Moment hierarchy for the spin-1/2 Heisenberg model on a partly bond-decorated maple-leaf lattice, J = (1, 1, 1)

Spins 1/2 sit on the infinite maple-leaf lattice with an extra site on each bond of one kind. Its 2D cell has nine sites (A1 to A6, B1 to B3), and B2(−1,0) is B2 shifted by (−1,0) cells. Each cell's 18 bonds form three symmetry classes:
class 1, J₁ = 1: A1–A2, A1–A5, A2–A5, A3–A4, A3–A6, A4–A6 (original bonds, making triangles)
class 2, J₂ = 1: A1–B3, A2–B2, A3–B1, A4–B2(−1,0), A5–B1, A6–B3(0,1) (making three-site paths)
class 3, J₃ = 1: A1–A3(0,−1), A1–A4(1,0), A2–A3, A2–A6(1,0), A4–A5, A5–A6(0,−1) (original bonds, making hexagons)
H = Σ J Sᵢ·Sⱼ counts each bond once, with ħ = 1. Bound the ground-state energy per site, e.

Bounds and proved ranges are rounded outwards (lower ends down, upper ends up). Gaps and percentages come from the printed numbers.

Let c₁, c₂, c₃ be the means of ⟨S·S⟩ over each class. Then e = (2/3)c₁ + (2/3)c₂ + (2/3)c₃. Adding angular momenta shows 2c₂ ≥ −1 on a two-arm star (B1, A3, A5) and 2c₁ + c₂ + 2c₃ ≥ −7/4 on a five-arm star (A1, A2, A5, B3, A3(0,−1), A4(1,0)). Multiplying by 1/6 and 1/3 and summing gives e ≥ −0.7500.

Any state bounds e from above. These repeat a unit along the given cell vectors, perhaps with commuting or disjoint gates on top, so that interval arithmetic can evaluate them on the infinite lattice.
optimized unit | repeated by | e ≤
27 unentangled spins | (1,2) (1,−1) | −0.3986
27 spins with 54 commuting gates exp(−iθSᶻSᶻ), one a bond, in local axes | (1,2) (1,−1) | −0.5310
one 14-site and one 13-site cluster | (1,2) (1,−1) | −0.5097
one 14-site and one 13-site cluster joined by six 4-site and one 3-site gate | (1,2) (1,−1) | −0.5517

The matrix ⟨P†Q⟩ over any list of operators is positive semidefinite in every state. A ground state averaged over symmetries keeps its energy, so entries can be equated under translations and 6 point operations, and many vanish or coincide by spin symmetries and time reversal. Optimizing over the remaining entries, or moments, is a semidefinite program, whose dual certificate is verified in interval arithmetic. Lists are centred on A1 and B1, with 1 included, and reach is the sum of an operator's sites' distances from the centre, in bonds. For example, with A1, A2, B3 as sites 0 to 2, the matrix's real part, summed over components, includes
P \ Q | S₀ | S₁ | S₂ | iS₀×S₁ | iS₀×S₂
S₀ | 3/4 | c₁ | c₂ | −c₁ | −c₂
S₁ | c₁ | 3/4 | ⟨S₁·S₂⟩ | c₁ | 0
S₂ | c₂ | ⟨S₁·S₂⟩ | 3/4 | 0 | c₂
iS₀×S₁ | −c₁ | c₁ | 0 | 3/8 − (1/2)c₁ | (1/2)⟨S₁·S₂⟩
iS₀×S₂ | −c₂ | 0 | c₂ | (1/2)⟨S₁·S₂⟩ | 3/8 − (1/2)c₂

rung | operators added (how many at each centre) | moments | e ≥ | relative gap to −0.5517 | uncertified c₁, c₂, c₃ | seconds
1 | Sᵢ to reach 1 (6+3) | 11 | −1.1959 | 117% | −0.375, −0.685, −0.734 | <0.1
2 | Sᵢ to reach 3 (34+23) | 94 | −1.1959 | 117% | −0.375, −0.684, −0.734 | <0.1
3 | Sᵢ·Sⱼ on bonds to reach 4 (25+12) | 190 | −0.8272 | 50% | −0.233, −0.542, −0.466 | <0.1
4 | Sᵢ×Sⱼ on bonds to reach 4 (25+12) | 376 | −0.6326 | 15% | −0.189, −0.459, −0.301 | 0.2
5 | rank-2 SᵢSⱼ on bonds to reach 4 (25+12) | 376 | −0.6326 | 15% | −0.189, −0.459, −0.301 | 0.2
6 | products of spins two steps apart to reach 2 (60+21) | 1045 | −0.6233 | 13% | −0.187, −0.443, −0.304 | 0.9
7 | three-spin products to reach 2 (40+4) | 1291 | −0.6152 | 12% | −0.178, −0.429, −0.316 | 2
8 | Sᵢ×Sⱼ on bonds to reach 6 (54+36); products of spins two steps apart to reach 3 (87+27); three-spin products to reach 4 (144+44) | 4448 | −0.6011 | 9.0% | −0.172, −0.414, −0.315 | 25
Rank 2 is the symmetric traceless part of the tensor product, and pairs two steps apart get all three products. Three-spin products live on connected triples, as Sᵢ(Sⱼ·Sₖ) and Sᵢ·(Sⱼ×Sₖ). The levels of a two-arm star require c₂ + c₃ ≥ −1, but rungs 1, 2 and 3 have −1.419, −1.418 and −1.008. Rung 4 has −0.760.

Starting from rung 7's −0.6152, each group of operators is either dropped or extended by one shell, and the extensions' gains were used to choose rung 8:
operators | e ≥ if dropped | next reach (how many) | moments | e ≥ if extended
Sᵢ | −0.6270 | 4 (57+43) | 2041 | −0.6144
Sᵢ·Sⱼ on bonds | −0.6160 | 5 (48+30) | 1657 | −0.6146
Sᵢ×Sⱼ on bonds | −0.6262 | 5 (48+30) | 2023 | −0.6100
rank-2 SᵢSⱼ on bonds | −0.6152 | 5 (48+30) | 2389 | −0.6152
products of spins two steps apart | −0.6224 | 3 (87+27) | 1543 | −0.6133
three-spin products | −0.6233 | 3 (100+36) | 1675 | −0.6065
Dropping Sᵢ costs most, 0.0118 or 19% of that rung's gap. Of the extensions that were run, that of three-spin products gains most, 0.0087 or 14% of that rung's gap. Adding Sᵢ·Sⱼ on bonds gained 0.3687 at first, but only 0.0008 of that is lost by dropping them now.

Rung 8 raises the −0.7500 worked out above to −0.6011, with a separate certificate that isn't printed. So −0.6011 ≤ e ≤ −0.5517, which is 0.1531 to 0.2025 below the unentangled state's −0.3986. Diagonalizing 18 sites with periods (1,2) (1,0) gives an uncertified −0.5618. Minimizing and maximizing a mean under rung 7 and e ≤ −0.5517 bounds it too.
symmetry-averaged mean | rung 8, uncertified | best trial state | proved range
c₁ | −0.172 | −0.158 | −0.244 to −0.053
c₂ | −0.414 | −0.394 | −0.496 to −0.241
c₃ | −0.315 | −0.276 | −0.427 to −0.143
S·S on A1–B2 (2 steps) | 0.177 | not run | −0.008 to 0.235
S·S on A1–A6(0,−1) (2 steps) | 0.175 | not run | ≥ −0.014
S·S on A1–B1(1,0) (3 steps) | −0.164 | not run | ≥ −0.396
S·S on A1–B2(−1,−1) (3 steps) | 0.016 | not run | not run
S·S on A1–B3(1,0) (4 steps) | 0.143 | not run | not run

At other values of the spin S, rung 7 and a state with commuting gates, its repeating unit and angles chosen afresh for each row, give these bounds, beside the rung's uncertified means, all divided by S²:
S | e/S² ≥ | e/S² ≤ | relative gap | c₁ | c₂ | c₃ | S·S on A1–B2
1 | −2.0138 | −1.8449 | 9.2% | −0.61 | −1.30 | −1.11 | 0.75
3/2 | −1.8660 | −1.7585 | 6.1% | −0.57 | −1.16 | −1.07 | 0.77
2 | −1.7944 | −1.7163 | 4.6% | −0.55 | −1.09 | −1.05 | 0.78
5/2 | −1.7523 | −1.6914 | 3.6% | −0.54 | −1.05 | −1.03 | 0.79
3 | −1.7247 | −1.6749 | 3.0% | −0.54 | −1.03 | −1.02 | 0.79